Choosing N-representability conditions beyond P, Q and G: 8 electrons in 6 orbitals of methyl vinyl ether with its O–C3–C4–H9 dihedral at 100°

Methyl vinyl ether (C₃H₆O, SMILES COC=C, with its heavy atoms numbered from the left), turned about its C3–C4 bond so that the dihedral O–C3–C4–H9 is 100° (from 180°). Bond lengths in Å: C3–C4 1.32; C3–H8 1.09. We keep 8 electrons in 6 localized RHF/6-31G orbitals, and freeze the other 24. Filled in the mean field: 1 = sp(O), 2 = σ(C3–H8), 3 = p(O), 4 = π(C3–C4). Empty: 5 = π*(C3–C4), 6 = σ*(C3–H8).

H = Σ h_pq E_pq + ½ Σ (pq|rs)(E_pq E_rs − δ_qr E_ps), where E_pq = a_p†a_q + b_p†b_q, and a and b annihilate up and down electrons. Our bounds are for this finite model, defined by these rounded integrals, with h_pq = h_qp, (pq|rs) = (qp|rs) = (rs|pq) and all others zero. Repulsion integrals under 10 were replaced by their mean field. All energies are in millihartree.
h11 = −3968, h22 = −3218, h33 = −3674, h44 = −2436, h55 = −2648, h66 = −2308, h12 = 37, h14 = 48, h15 = −70, h16 = −78, h23 = 28, h24 = −63, h25 = 33, h26 = −325, h34 = −130, h35 = 194, h36 = −41, h45 = −366, h46 = −45, h56 = 104
(11|11) = 902, (11|22) = 259, (11|33) = 686, (11|44) = 247, (11|55) = 340, (11|66) = 268, (22|22) = 703, (22|33) = 297, (22|44) = 337, (22|55) = 429, (22|66) = 646, (33|33) = 710, (33|44) = 263, (33|55) = 370, (33|66) = 300, (44|44) = 450, (44|55) = 430, (44|66) = 335, (55|55) = 505, (55|66) = 424, (66|66) = 642
(13|13) = 84, (15|15) = 13, (24|24) = 15, (25|25) = 32, (26|26) = 160, (35|35) = 55, (45|45) = 109, (46|46) = 13, (56|56) = 25
(11|15) = 29, (11|16) = 55, (11|25) = −11, (11|26) = 45, (11|35) = −126, (11|36) = 27, (11|45) = 51, (11|56) = −15, (22|16) = −23, (22|25) = 14, (22|26) = 14, (22|34) = 29, (22|35) = 42, (22|36) = −18, (22|45) = 101, (22|46) = 23, (33|15) = 20, (33|16) = 30, (33|25) = −13, (33|26) = 53, (33|35) = −117, (33|36) = 24, (33|45) = 65, (33|56) = −19, (44|24) = 14, (44|26) = 58, (44|35) = 43, (44|45) = −38, (44|56) = 17, (55|13) = −13, (55|26) = 101, (55|34) = 19, (55|35) = 34, (55|45) = 48, (66|16) = −22, (66|25) = 11, (66|34) = 26, (66|35) = 38, (66|36) = −17, (66|45) = 94, (66|46) = 24
(12|26) = −10, (13|15) = −28, (16|35) = −13, (24|25) = 19, (24|56) = 16, (25|46) = 14, (25|56) = 23, (26|34) = 11, (26|35) = 14, (26|45) = 36, (34|35) = 10, (34|45) = 25, (35|36) = −10, (45|46) = 15, (45|56) = −14, (46|56) = 11

How cheaply can we bound the energy E of the lowest singlet to within 0.07? The variational 2-RDM (two-electron reduced density matrix) lower bound, or bootstrap, is a semidefinite program. Its unknowns are the one- and two-body moments (expectation values), and it minimizes ⟨H⟩ under conditions that the true state meets. The moments that it finds, the minimizer, need not be those of any state. They can be taken real, and averaged over spin rotations. We start with the sum rules ⟨N⟩ = 8, ⟨E_pq N⟩ = 8⟨E_pq⟩ and ⟨S²⟩ = 0, and with ⟨O†O⟩ ≥ 0 for every O that removes two electrons (the P condition), adds two (Q) or moves one (G). At each step we try further conditions, going on to larger ones, up to a limit, if none gains much. We shortlist them by their results, and from that list keep the cheapest that meets the target, or else the cheapest that gains at least nine tenths as much as the best.

For orbital 1, say, α1 = a1†a1, β1 = b1†b1, α1′ = 1 − α1, n1 = E11, m1 = 2 − n1, S1 is its spin, and z1 and s1 project on zero and single occupation. A configuration lists the number of electrons in each orbital. The upper bound comes from a trial state, here the lowest singlet eigenvector, at −15709.522. Its main configurations, with their weights rounded down, are 222200 95.0%, 222020 3.2%, 202202 0.73%, 222110 0.35%, 212111 0.24%, 220220 0.12%. Numbers are computed in floating point unless they are called proved. Proved bounds are rounded outwards. Unproved energies and gains can be off by 1 in their last digit, as we round them so that they add up. Working uses the printed numbers, an expectation value given without working uses the unrounded moments, and a 0 may be a small number rounded.

Step 1. P, Q and G give −15711.528, which leaves a gap of 2.006. We show a few of the moments, rounded, in units of 10⁻⁵. We mostly pick ones that differ a lot from the trial state's, or that a test below depends on.
moment | meaning | trial state | minimizer
z2 | σ(C3–H8) empty | 801 | 956
m2m4 | holes in σ(C3–H8) times holes in π(C3–C4) | 441 | 1089
n5n6 | electrons in π*(C3–C4) times electrons in σ*(C3–H8) | 447 | 1202
S2·S6 | spin correlation of σ(C3–H8) and σ*(C3–H8) | −76 | −75
E54² | a pair from π(C3–C4) to π*(C3–C4) | −35218 | −36055
E62² | a pair from σ(C3–H8) to σ*(C3–H8) | −17384 | −18588
E42E65 | electrons from σ(C3–H8) to π(C3–C4) and from π*(C3–C4) to σ*(C3–H8) | −2533 | −3078
Against the trial state, the minimizer changes the terms of H that move no electrons by +2.69. Among the others, it saves most on moving a pair from σ(C3–H8) to σ*(C3–H8) (−1.93), then a pair from π(C3–C4) to π*(C3–C4) (−0.91), then a pair from σ(C3–H8) to π*(C3–C4) (−0.65).
With K = n5 + n6 electrons excited, ⟨K(K − 1)⟩/⟨K⟩ would be 1 for double excitations alone. It is 0.99 in the trial state and 1.17 in the minimizer, whose excitations come in larger bunches.

Erdahl's T1 condition is ⟨O†O + OO†⟩ ≥ 0 for any sum O of products of three annihilators. The three-body terms cancel. T2 is like T1, but for products of a creator followed by two annihilators. The negative eigenvalues of the whole T1 matrix, over spin orbitals, add up to −2874 in those units, with most weight on products of the orbitals 256 (18%), 246 (16%), 456 (14%) and 245 (9%). Those of T2 add up to −18466, led by 5†26 (7%), 4†26 (7%), 2†45 (6%) and 2†25 (5%).

To find the numbered tests, we scan thousands of simple inequalities at the minimizer, and pick a few that it breaks, favouring short ones with a large estimated gain.

(1) W = 2 S2·S4 + S2·S6 vanishes unless σ(C3–H8) has an unpaired electron. If only orbital 4 has one too, W ≥ −3/2, and if only 6 has, W ≥ −¾. If both have, W is ¾ in the quartet and −¾ ± ½√3 in the doublets. So, rounding down, W ≥ −(13/8) s2.
⟨(13/8) s2 + 2 S2·S4 + S2·S6⟩ = (13/8)(161) + 2(−122) + (−75) ≈ −57, which is impossible. The trial state gives 47.

(2) This tests the amplitude for moving two electrons from σ(C3–H8) and π*(C3–C4) to π(C3–C4) and σ*(C3–H8) with the T2 operators u = b2†a2a6, v = b2†a4a5 and w = b4†a2a5, writing (u,v) for ⟨u†v + vu†⟩.
(u,u) = ⟨α2β2′α6 + α2′β2α6′⟩ = ⟨α2′ − α2′β2′ − α2′α6 + β2′α6⟩ = 1036 − 956 − 999 + 949 = 30
(v,v) = ⟨β2′α4α5 + β2α4′α5′⟩ = ⟨α4′ − β2′α4′ + β2′α5 − α4′α5⟩ = 3755 − 313 + 339 − 3744 = 37
(w,w) = ⟨α2β4′α5 + α2′β4α5′⟩ = ⟨α2′ − α2′β4′ − α2′α5 + β4′α5⟩ = 1036 − 313 − 300 + 3517 = 3940
(u,v) = ⟨a2†a6†a5a4⟩ = −8
(u,w) = ⟨−a6†b4†b2a5⟩ = 724
(v,w) = ⟨−a4†b4†b2a2⟩ = −383
For O = 5u − 2v − w, (O,O) = 25(30) + 4(37) + 3940 − 20(−8) − 10(724) + 4(−383) = −3774, which is impossible. The trial state gives 1052. Mixing in 3774/4826 ≈ 78% of the trial state would repair it, so alone it can close at most that much of the gap.

T2′ extends T2 by letting each of its two squares add its own single annihilators, on any of the same orbitals, to O. Braces limit O to some orbitals. Three sets in braces give the orbitals for each of O's three factors. Doublet or quartet limits O to that spin. We can ask that a few orbitals have a positive reduced density matrix, with only the electron numbers and spins that the other orbitals can complete. Its higher moments are new unknowns, shared with any other condition on those orbitals.
A condition's cost is its number of Lagrange multipliers: one for an equation or inequality, and r(r + 1)/2 for each spin block with r rows, which makes 2034 for P, Q and G. Its least eigenvalue is that of its matrix at the current minimizer, in the moments' units, with a row for each distinct product of operators. Its gain is the rise in the bound when we add it and solve again. A density matrix has a row for each allowed state. Higher moments are chosen to make the least eigenvalue as large as possible, even where kept conditions share them.
To search for good orbitals for a type of condition, we estimate the gains of many choices, solve with up to three of the most promising, and list the best. Other candidates may just take the orbitals of a numbered test. In all we solve with 15 conditions, and list 9.
condition | cost | least eigenvalue | gain
(2) alone | 1 | – | 0.648
quartet T2 on {2,5,6}†{2,6}{4,6} | 45 | −115 | 0.536
density matrix of {2,4,6} | 91 | −18 | 1.032
density matrix of {2,5,6} | 91 | −21 | 1.091
(1) for every choice of orbitals | 120 | – | 0.046
T2 on {2,4}†{2,4}{5,6} | 172 | −187 | 0.904
T1 on {2,5}{2,4,6}{4,5,6} | 181 | −212 | 1.093
T1 on {2,4,5,6} | 220 | −223 | 1.281
T2′ on {2,4,5}†{6}{2,4,6} | 297 | −206 | 1.213
We keep T1 on {2,4,5,6}, and the gap falls to 0.725.

Step 2.
moment | meaning | trial state | minimizer
z3 | p(O) empty | 142 | 184
m2m4 | holes in σ(C3–H8) times holes in π(C3–C4) | 441 | 605
m3n6 | holes in p(O) times electrons in σ*(C3–H8) | 66 | 361
n5n6 | electrons in π*(C3–C4) times electrons in σ*(C3–H8) | 447 | 887
E62E54 | electrons from σ(C3–H8) to σ*(C3–H8) and from π(C3–C4) to π*(C3–C4) | −6490 | −6989

The negative eigenvalues of T1 add up to −792, led by 256 (16%), 455 (13%), 445 (11%) and 236 (11%). Those of T2 add up to −8324, led by 4†26 (6%), 5†26 (5%), 2†26 (4%) and 2†36 (4%).

(3) This tests the amplitude for moving a pair from σ(C3–H8) to π(C3–C4) with the T2 operators u = b4†a2a6 and v = b2†a4a6.
(u,u) = ⟨α2β4′α6 + α2′β4α6′⟩ = ⟨α2′ − α2′β4′ − α2′α6 + β4′α6⟩ = 960 − 223 − 890 + 156 = 3
(v,v) = ⟨β2′α4α6 + β2α4′α6′⟩ = ⟨α4′ − β2′α4′ + β2′α6 − α4′α6⟩ = 3630 − 223 + 830 − 127 = 4110
(u,v) = ⟨−a4†b4†b2a2⟩ = −398
For O = 11u + v, (O,O) = 121(3) + 4110 + 22(−398) = −4283, which is impossible. The trial state gives 896.

(4) X = α3′ + α4′ − β3′ takes integer values, so X(X − 1) ≥ 0.
⟨½X(X − 1)⟩ = ⟨β3′ − α3′β3′ + α3′α4′ − β3′α4′⟩ = 232 − 184 + 4 − 66 = −14, which is impossible. The trial state gives 18.7. So alone it can close at most 14/32.7 ≈ 43% of the gap.

We solve with 15 conditions, and list 7.
condition | cost | least eigenvalue | gain
(4) alone | 1 | – | 0.009
T2 on {2,4}†{6}{2,4} | 46 | −40 | 0.167
density matrix of {2,4,6} | 91 | −5.8 | 0.233
T1 on {2}{3,6}{3,4,5,6} | 93 | −47 | 0.042
T2′ on {2,3,4}†{6}{2,4} | 231 | −51 | 0.172
density matrices of {2,3,4}, {2,4,5} and {2,4,6} | 273 | −5.8 | 0.280
doublet T1 on {2,5}{2,3,4}{2,3,4,6} | 351 | −56 | 0.102
We keep the density matrices of {2,3,4}, {2,4,5} and {2,4,6}, and the gap falls to 0.445.

Step 3. The unit is now 10⁻⁴.
moment | meaning | trial state | minimizer
m3n6 | holes in p(O) times electrons in σ*(C3–H8) | 7 | 19
n5n6 | electrons in π*(C3–C4) times electrons in σ*(C3–H8) | 45 | 62
E52E56 | electrons from σ(C3–H8) to π*(C3–C4) and from σ*(C3–H8) to π*(C3–C4) | −1 | −9
E61E53 | electrons from sp(O) to σ*(C3–H8) and from p(O) to π*(C3–C4) | 234 | 310
E62E54 | electrons from σ(C3–H8) to σ*(C3–H8) and from π(C3–C4) to π*(C3–C4) | −649 | −671

The negative eigenvalues of T1 add up to −47, led by 455 (17%), 456 (16%), 246 (12%) and 256 (12%). Those of T2 add up to −385, led by 5†26 (8%), 6†56 (5%), 4†45 (5%) and 3†45 (4%).

(5) This tests the amplitude for moving two electrons from π(C3–C4) and π*(C3–C4) to σ(C3–H8) and σ*(C3–H8) with the T2 operators u = b5†a2a6, v = b6†a5a6, w = b6†a4a6 and x = b4†a4a6.
(u,u) = ⟨α2β5′α6 + α2′β5α6′⟩ = ⟨α6 + α2′β5 − α2′α6 − β5α6⟩ = 96 + 20 − 88 − 21 = 7
(v,v) = ⟨α5α6β6′ + α5′α6′β6⟩ = ⟨β6 + α5α6 − α5β6 − α6β6⟩ = 96 + 10 − 21 − 80 = 5
(w,w) = ⟨α4α6β6′ + α4′α6′β6⟩ = ⟨α6 − α4′α6 + α4′β6 − α6β6⟩ = 96 − 11 + 13 − 80 = 18
(x,x) = ⟨α4β4′α6 + α4′β4α6′⟩ = ⟨α4′ − α4′β4′ − α4′α6 + β4′α6⟩ = 363 − 327 − 11 + 13 = 38
(u,v) = ⟨−a5†b5†b6a2⟩ = 4
(u,w) = ⟨−a2†b6†b5a4⟩ = 7
(u,x) = ⟨−a4†b5†b4a2⟩ = 10
(v,w) = ⟨a5†a4α6 − a5†a4β6⟩ = 1 − 4 = −3
(v,x) = ⟨−a4†b6†b4a5⟩ = 3
(w,x) = ⟨b6†b4α4′ − b6†b4α6⟩ = −1 − 1 = −2
For O = 4u − 3v − 2w − x, (O,O) = 16(7) + 9(5) + 4(18) + 38 − 24(4) − 16(7) − 8(10) + 12(−3) + 6(3) + 4(−2) = −47, which is impossible. The trial state gives 71.

We solve with 15 conditions, and list 7.
condition | cost | least eigenvalue | gain
density matrix of {2,4,6} | 91 | 0 | 0.000
density matrix of {2,5,6} | 91 | −0.53 | 0.053
T2 on {4,5,6}†{6}{2,4,5} | 216 | −2.3 | 0.014
T1 on {2,3,4,6} | 220 | −0.87 | 0.001
T1 on {4}{2,3,5,6}{2,3,4,5,6} | 231 | −4.6 | 0.028
quartet T2 on {2,4,5,6} | 300 | −5.5 | 0.103
doublet T1 on {2,5,6}{2,5,6}{3,4,5,6} | 351 | −2.6 | 0.031
The last addition has cut the gain of the density matrix of {2,4,6} from 0.233 to 0.000. We keep quartet T2 on {2,4,5,6}, and the gap falls to 0.342.

Step 4.
moment | meaning | trial state | minimizer
m2m3 | holes in σ(C3–H8) times holes in p(O) | 3 | 9
m3n6 | holes in p(O) times electrons in σ*(C3–H8) | 7 | 16
n5n6 | electrons in π*(C3–C4) times electrons in σ*(C3–H8) | 45 | 54
E54² | a pair from π(C3–C4) to π*(C3–C4) | −3522 | −3538
E62E54 | electrons from σ(C3–H8) to σ*(C3–H8) and from π(C3–C4) to π*(C3–C4) | −649 | −675
Against the trial state, the minimizer changes the terms of H that move no electrons by +0.82. Among the others, it saves most on moving two electrons from σ(C3–H8) and π(C3–C4) to π*(C3–C4) and σ*(C3–H8) (−0.20), then a pair from π(C3–C4) to π*(C3–C4) (−0.17), then two electrons from sp(O) and p(O) to π*(C3–C4) and σ*(C3–H8) (−0.12).

The negative eigenvalues of T1 add up to −21, led by 456 (26%), 256 (15%), 455 (13%) and 266 (9%). Those of T2 add up to −249, led by 4†45 (6%), 4†46 (5%), 3†45 (5%) and 4†24 (5%).

We solve with 22 conditions, and list 12.
condition | cost | least eigenvalue | gain
density matrix of {2,5,6} | 91 | −0.05 | 0.024
T1 on {1,2,3,4} | 220 | 9510 | 0.000
density matrices of {1,2,3}, {1,2,4} and {1,4,6} | 273 | −0.04 | 0.010
quartet T2 on {2,3,4,5}†{2,5,6}{4,5,6} | 300 | −1.7 | 0.023
T1 on {2,6}{2,3,6}{3,4,5,6} | 328 | −1.0 | 0.009
density matrices of {1,2,3}, {1,2,4}, {1,2,5} and {1,4,6} | 364 | −0.04 | 0.010
T2′ on {1,4,6} | 606 | −0.03 | 0.000
T1 on {2,3,4,5,6} | 875 | −2.5 | 0.038
T2′ on {2,4,5,6}†{4,5}{4,5,6} | 898 | −1.6 | 0.013
density matrices of {2,3,5,6} and {2,4,5,6} | 1014 | −0.27 | 0.253
quartet T2 on {1,2,3,4,5,6}†{2,4,5,6}{3,4,5,6} | 1830 | −3.1 | 0.183
all of T1 | 2695 | −3.5 | 0.130
We keep the density matrices of {2,3,5,6} and {2,4,5,6}, and the gap falls to 0.089.

Step 5. The unit is now 10⁻⁵.
moment | meaning | trial state | minimizer
n6 | electrons in σ*(C3–H8) | 1877 | 1892
m1n6 | holes in sp(O) times electrons in σ*(C3–H8) | 18 | 26
n5n6 | electrons in π*(C3–C4) times electrons in σ*(C3–H8) | 447 | 464
E62² | a pair from σ(C3–H8) to σ*(C3–H8) | −17384 | −17421
E62E54 | electrons from σ(C3–H8) to σ*(C3–H8) and from π(C3–C4) to π*(C3–C4) | −6490 | −6603

The negative eigenvalues of T1 add up to −21, led by 256 (26%), 166 (20%), 456 (15%) and 266 (13%). Those of T2 add up to −437, led by 4†46 (6%), 3†45 (5%), 4†24 (4%) and 2†16 (4%).

condition | cost | least eigenvalue | gain
density matrices of {1,2,3}, {1,2,4} and {1,4,6} | 273 | −0.23 | 0.005
T1 on {2,5,6}{2,5,6}{1,3,4,5,6} | 685 | −0.88 | 0.000
quartet T2 on {1,2,3,4,5,6}†{2,4,5,6}{3,4,5,6} | 1830 | −6.3 | 0.021
doublet T1 | 2485 | −4.4 | 0.007
We keep quartet T2 on {1,2,3,4,5,6}†{2,4,5,6}{3,4,5,6}, and the gap falls to 0.068.

These five additions cost 3637, and meet the target. Leaving out each addition in turn would lose 0.000, 0.000, 0.000, 0.091 and 0.021. So quartet T2 on {2,4,5,6}, the costliest that the target can spare, could now be dropped, which would save 300 and leave a gap of 0.068. For comparison, P, Q and G would leave 0.234 with all of T1 at a cost of 2695, or 0.010 with all of T2′ at a cost of 30201.

For the conditions that we kept, the Lagrange multipliers write H as a constant plus terms with nonnegative expectation values (a sum-of-squares certificate, too long to print). Rounding them and the trial state, checking in exact arithmetic and rounding the result outwards proves −15709.591 ≤ E ≤ −15709.522.
Evaluating the certificate in the trial state shows where the remaining gap is, rounded so as to add up: 0.009 in Q, 0.031 in G, 0.013 in the density matrices of {2,3,5,6} and {2,4,5,6} and 0.015 in quartet T2 on {1,2,3,4,5,6}†{2,4,5,6}{3,4,5,6}. The other conditions have under 0.001 each.